Pair creation of bosons on a graph of five sites and seven bonds

The a are boson annihilation operators. Enclose the lowest eigenvalue E₀ of
  (a) H = 17a₁†a₁ + 15a₂†a₂ + 15a₃†a₃ + 17a₄†a₄ + 17a₅†a₅ + (4a₁a₂ + 4a₁a₃ + a₂a₃ + 4a₂a₄ + 4a₂a₅ + 4a₃a₄ + 4a₃a₅ + h.c.)
  (b) H = 5a₁†a₁ + 5a₂†a₂ + 5a₃†a₃ + 5a₄†a₄ + 5a₅†a₅ + (a₁a₂ + a₁a₃ + a₂a₃ + a₂a₄ + a₂a₅ + a₃a₄ + a₃a₅ + h.c.)
  (c) H = 17a₁†a₁ + 17a₂†a₂ + 17a₃†a₃ + 17a₄†a₄ + 17a₅†a₅ + (4a₁a₂ + 4a₁a₃ + 4a₂a₃ + 4a₂a₄ + 4a₂a₅ + 4a₃a₄ + 4a₃a₅ + h.c.)

Bounds are rounded outwards (lower ones down, upper ones up). Percentages come from the rounded numbers as printed.

(a) Write |A|² for A†A, and share each pair term between the squares of its two sites:
  |15a₁ + 2a₂† + 2a₃†|² = 8 + 225a₁†a₁ + 4a₂†a₂ + 4a₃†a₃ + (30a₁a₂ + 30a₁a₃ + 4a₃†a₂ + h.c.)
  |4a₁† + 26a₂ + a₃† + 4a₄† + 4a₅†|² = 49 + 16a₁†a₁ + 676a₂†a₂ + a₃†a₃ + 16a₄†a₄ + 16a₅†a₅ + (104a₁a₂ + 4a₃†a₁ + 16a₄†a₁ + 16a₅†a₁ + 26a₂a₃ + 104a₂a₄ + 104a₂a₅ + 4a₄†a₃ + 4a₅†a₃ + 16a₅†a₄ + h.c.)
  |4a₁† + a₂† + 26a₃ + 4a₄† + 4a₅†|² = 49 + 16a₁†a₁ + a₂†a₂ + 676a₃†a₃ + 16a₄†a₄ + 16a₅†a₅ + (4a₂†a₁ + 104a₁a₃ + 16a₄†a₁ + 16a₅†a₁ + 26a₂a₃ + 4a₄†a₂ + 4a₅†a₂ + 104a₃a₄ + 104a₃a₅ + 16a₅†a₄ + h.c.)
  |2a₂† + 2a₃† + 15a₄|² = 8 + 4a₂†a₂ + 4a₃†a₃ + 225a₄†a₄ + (4a₃†a₂ + 30a₂a₄ + 30a₃a₄ + h.c.)
  |2a₂† + 2a₃† + 15a₅|² = 8 + 4a₂†a₂ + 4a₃†a₃ + 225a₅†a₅ + (4a₃†a₂ + 30a₂a₅ + 30a₃a₅ + h.c.)
Subtracting these from H with weights 1/15, 1/52, 1/52, 1/15, 1/15 leaves R, where
  260R = −906 + 360a₁†a₁ + 307a₂†a₂ + 307a₃†a₃ + 360a₄†a₄ + 360a₅†a₅ − (20a₂†a₁ + 20a₃†a₁ + 160a₄†a₁ + 160a₅†a₁ + 208a₃†a₂ + 20a₄†a₂ + 20a₅†a₂ + 20a₄†a₃ + 20a₅†a₃ + 160a₅†a₄ + h.c.).
Its quadratic part is diagonally dominant, hence nonnegative, so E₀ ≥ −453/130 ≥ −3.4847.

For an upper bound, take (9 − a₁†a₂† − a₁†a₃† − a₂†a₄† − a₂†a₅† − a₃†a₄† − a₃†a₅†)|0⟩. With amplitudes v₀ and vᵢⱼ, pair couplings g and frequencies ω, the energy is 2v₀Σ gᵢⱼvᵢⱼ + Σ (ωᵢ + ωⱼ)vᵢⱼ² over the squared norm. So ⟨H⟩ = [18·(−24) + 32 + 32 + 32 + 32 + 32 + 32]/87 = −80/29 ≤ −2.7586.

Hence −3.4847 ≤ E₀ ≤ −2.7586, a gap of 26% of the trial energy's depth below the vacuum (at 0). Numerically (uncertified) E₀ ≈ −3.3955, so the upper bound has 88% of the slack.

(b) Take
  |8a₁ + a₂† + a₃†|² = 2 + 64a₁†a₁ + a₂†a₂ + a₃†a₃ + (8a₁a₂ + 8a₁a₃ + a₃†a₂ + h.c.)
  |a₁† + 8a₂ + a₃† + a₄† + a₅†|² = 4 + a₁†a₁ + 64a₂†a₂ + a₃†a₃ + a₄†a₄ + a₅†a₅ + (8a₁a₂ + a₃†a₁ + a₄†a₁ + a₅†a₁ + 8a₂a₃ + 8a₂a₄ + 8a₂a₅ + a₄†a₃ + a₅†a₃ + a₅†a₄ + h.c.)
  |a₁† + a₂† + 8a₃ + a₄† + a₅†|² = 4 + a₁†a₁ + a₂†a₂ + 64a₃†a₃ + a₄†a₄ + a₅†a₅ + (a₂†a₁ + 8a₁a₃ + a₄†a₁ + a₅†a₁ + 8a₂a₃ + a₄†a₂ + a₅†a₂ + 8a₃a₄ + 8a₃a₅ + a₅†a₄ + h.c.)
  |a₂† + a₃† + 8a₄|² = 2 + a₂†a₂ + a₃†a₃ + 64a₄†a₄ + (a₃†a₂ + 8a₂a₄ + 8a₃a₄ + h.c.)
  |a₂† + a₃† + 8a₅|² = 2 + a₂†a₂ + a₃†a₃ + 64a₅†a₅ + (a₃†a₂ + 8a₂a₅ + 8a₃a₅ + h.c.)
Subtracting these from H with weights 1/16, 1/16, 1/16, 1/16, 1/16 leaves R, where
  16R = −14 + 14a₁†a₁ + 12a₂†a₂ + 12a₃†a₃ + 14a₄†a₄ + 14a₅†a₅ − (a₂†a₁ + a₃†a₁ + 2a₄†a₁ + 2a₅†a₁ + 3a₃†a₂ + a₄†a₂ + a₅†a₂ + a₄†a₃ + a₅†a₃ + 2a₅†a₄ + h.c.).
Its quadratic part is diagonally dominant, hence nonnegative, so E₀ ≥ −7/8 = −0.875.

For an upper bound, take (10 − a₁†a₂† − a₁†a₃† − a₂†a₃† − a₂†a₄† − a₂†a₅† − a₃†a₄† − a₃†a₅†)|0⟩. So ⟨H⟩ = [20·(−7) + 10 + 10 + 10 + 10 + 10 + 10 + 10]/107 = −70/107 ≤ −0.6542.

Hence −0.875 ≤ E₀ ≤ −0.6542, a gap of 34% of the trial energy's depth below the vacuum (at 0). Numerically E₀ ≈ −0.7592, so the lower bound has 52% of the slack.

(c) Take
  |7a₁ + a₂† + a₃†|² = 2 + 49a₁†a₁ + a₂†a₂ + a₃†a₃ + (7a₁a₂ + 7a₁a₃ + a₃†a₂ + h.c.)
  |a₁† + 7a₂ + a₃† + a₄† + a₅†|² = 4 + a₁†a₁ + 49a₂†a₂ + a₃†a₃ + a₄†a₄ + a₅†a₅ + (7a₁a₂ + a₃†a₁ + a₄†a₁ + a₅†a₁ + 7a₂a₃ + 7a₂a₄ + 7a₂a₅ + a₄†a₃ + a₅†a₃ + a₅†a₄ + h.c.)
  |a₁† + a₂† + 7a₃ + a₄† + a₅†|² = 4 + a₁†a₁ + a₂†a₂ + 49a₃†a₃ + a₄†a₄ + a₅†a₅ + (a₂†a₁ + 7a₁a₃ + a₄†a₁ + a₅†a₁ + 7a₂a₃ + a₄†a₂ + a₅†a₂ + 7a₃a₄ + 7a₃a₅ + a₅†a₄ + h.c.)
  |2a₂† + 2a₃† + 15a₄|² = 8 + 4a₂†a₂ + 4a₃†a₃ + 225a₄†a₄ + (4a₃†a₂ + 30a₂a₄ + 30a₃a₄ + h.c.)
  |2a₂† + 2a₃† + 15a₅|² = 8 + 4a₂†a₂ + 4a₃†a₃ + 225a₅†a₅ + (4a₃†a₂ + 30a₂a₅ + 30a₃a₅ + h.c.)
Subtracting these from H with weights 2/7, 2/7, 2/7, 1/15, 1/15 leaves R, where
  105R = −412 + 255a₁†a₁ + 199a₂†a₂ + 199a₃†a₃ + 150a₄†a₄ + 150a₅†a₅ − (30a₂†a₁ + 30a₃†a₁ + 60a₄†a₁ + 60a₅†a₁ + 86a₃†a₂ + 30a₄†a₂ + 30a₅†a₂ + 30a₄†a₃ + 30a₅†a₃ + 60a₅†a₄ + h.c.).
The quadratic part of 105R is 6|−2a₁ − a₂ − a₃ + 5a₄ − 2a₅|² + 14|−2a₁ − a₂ − a₃ + 3a₅|² + 7|5a₁ − 2a₂ − 2a₃|² + (1/151)|151a₂ − 134a₃|² + (4845/151)|a₃|², so E₀ ≥ −412/105 ≥ −3.9239.

For an upper bound, take (9 − a₁†a₂† − a₁†a₃† − a₂†a₃† − a₂†a₄† − a₂†a₅† − a₃†a₄† − a₃†a₅†)|0⟩. So ⟨H⟩ = [18·(−28) + 34 + 34 + 34 + 34 + 34 + 34 + 34]/88 = −133/44 ≤ −3.0227.

Hence −3.9239 ≤ E₀ ≤ −3.0227, a gap of 30% of the trial energy's depth below the vacuum (at 0). Numerically E₀ ≈ −3.7178, so the upper bound has 77% of the slack.